Two strictly correlated dipoles in a Gaussian dot with a Gaussian core

In the continuous plane, two dipoles have a density ρ that is the sum of a part ∝ exp(−r²), holding 0.8, and a part ∝ exp(−r²/4), holding 1.2. Pairs at distance d repel with w = 1/d³. V is the least mean repulsion of any plan, a joint distribution of the two positions with density ρ.

Bounds on the repulsion are rounded outwards (lower ones down, upper ones up). Gaps come from the printed numbers.

The distance is at most r₁ + r₂, with equality on opposite sides of the centre. Its mean is therefore at most ∫rρ ≈ 0.8·0.8862 + 1.2·1.772 ≈ 2.835, and as w is falling and convex, V ≥ w(∫rρ) ≥ 0.0438. Convexity also makes it best to match small radii with large ones, since swapping partners brings two distances closer together whenever one pair has both larger radii. With N(r) the mean number within r, the optimal plan has N(r₁) = t and N(r₂) = 2 − t, for t uniform in (0, 1). The two radii meet at r = 1.23.

To bound its energy, cut t into K equal slices. Since w is convex, a pair's mean repulsion in a slice is at least w at its mean distance (Jensen), and at most the chord of w there, drawn across all distances that the positions' ranges allow (w at the least, if they are unbounded). For K = 5, with the chords from unrounded radii:
t | inner radius | outer radius | mean distance | repulsion ≥ | ≤
0 to 0.2 | 0 to 0.443 | 2.68 to ∞ | 0.2908 + 3.298 | 0.0216 | 0.0520
0.2 to 0.4 | 0.443 to 0.654 | 2.12 to 2.68 | 0.5521 + 2.375 | 0.0398 | 0.0442
0.4 to 0.6 | 0.654 to 0.841 | 1.74 to 2.12 | 0.748 + 1.92 | 0.0526 | 0.0562
0.6 to 0.8 | 0.841 to 1.03 | 1.46 to 1.74 | 0.9336 + 1.595 | 0.0618 | 0.0651
0.8 to 1 | 1.03 to 1.23 | 1.23 to 1.46 | 1.126 + 1.340 | 0.0666 | 0.0698

Averaging over the slices, with the last upper bound standing for V in gap/V:
K | V ≥ | V ≤ | gap/V | time
1 | 0.0438 | 0.5398 | 1014% | <0.01 s
2 | 0.0471 | 0.1132 | 135% | <0.01 s
5 | 0.04848 | 0.05746 | 18% | <0.01 s
20 | 0.04888 | 0.04957 | 1.4% | 0.03 s
100 | 0.048929 | 0.048975 | 0.094% | 0.1 s
500 | 0.0489330 | 0.0489370 | 0.0082% | 0.6 s

The dual certificate is the Kantorovich potential u, with u′(r) = w′(r + f), where f is the partner's radius, and u(∞) = 0. Then u(r₁) + u(r₂) − w(d) is greatest on the plan, where it equals 0.1808, so V = ∫ρu − 0.1808. Uncertified values:
r | N(r) | f | w(r + f) | u(r) | u(f)
0.096 | 0.010 | 4.37 | 0.0112 | 0.1804 | 0.0117
0.22 | 0.052 | 3.54 | 0.0188 | 0.1790 | 0.0206
0.38 | 0.150 | 2.8844 | 0.0287 | 0.1757 | 0.0339
0.55 | 0.296 | 2.374 | 0.0400 | 0.1700 | 0.0508
0.7 | 0.448 | 2.016 | 0.0499 | 0.1628 | 0.0680
0.84 | 0.599 | 1.7443 | 0.0579 | 0.1542 | 0.0846
0.98 | 0.750 | 1.524 | 0.0637 | 0.1441 | 0.1004
1.1 | 0.875 | 1.368 | 0.0665 | 0.1346 | 0.1127
1.3 | 1.066 | 1.16 | 0.0672 | 0.1182 | 0.1298
1.6 | 1.305 | 0.928 | 0.0619 | 0.0947 | 0.1480
2.1 | 1.592 | 0.662 | 0.0475 | 0.0635 | 0.1648
2.9 | 1.853 | 0.375 | 0.0285 | 0.0335 | 0.1758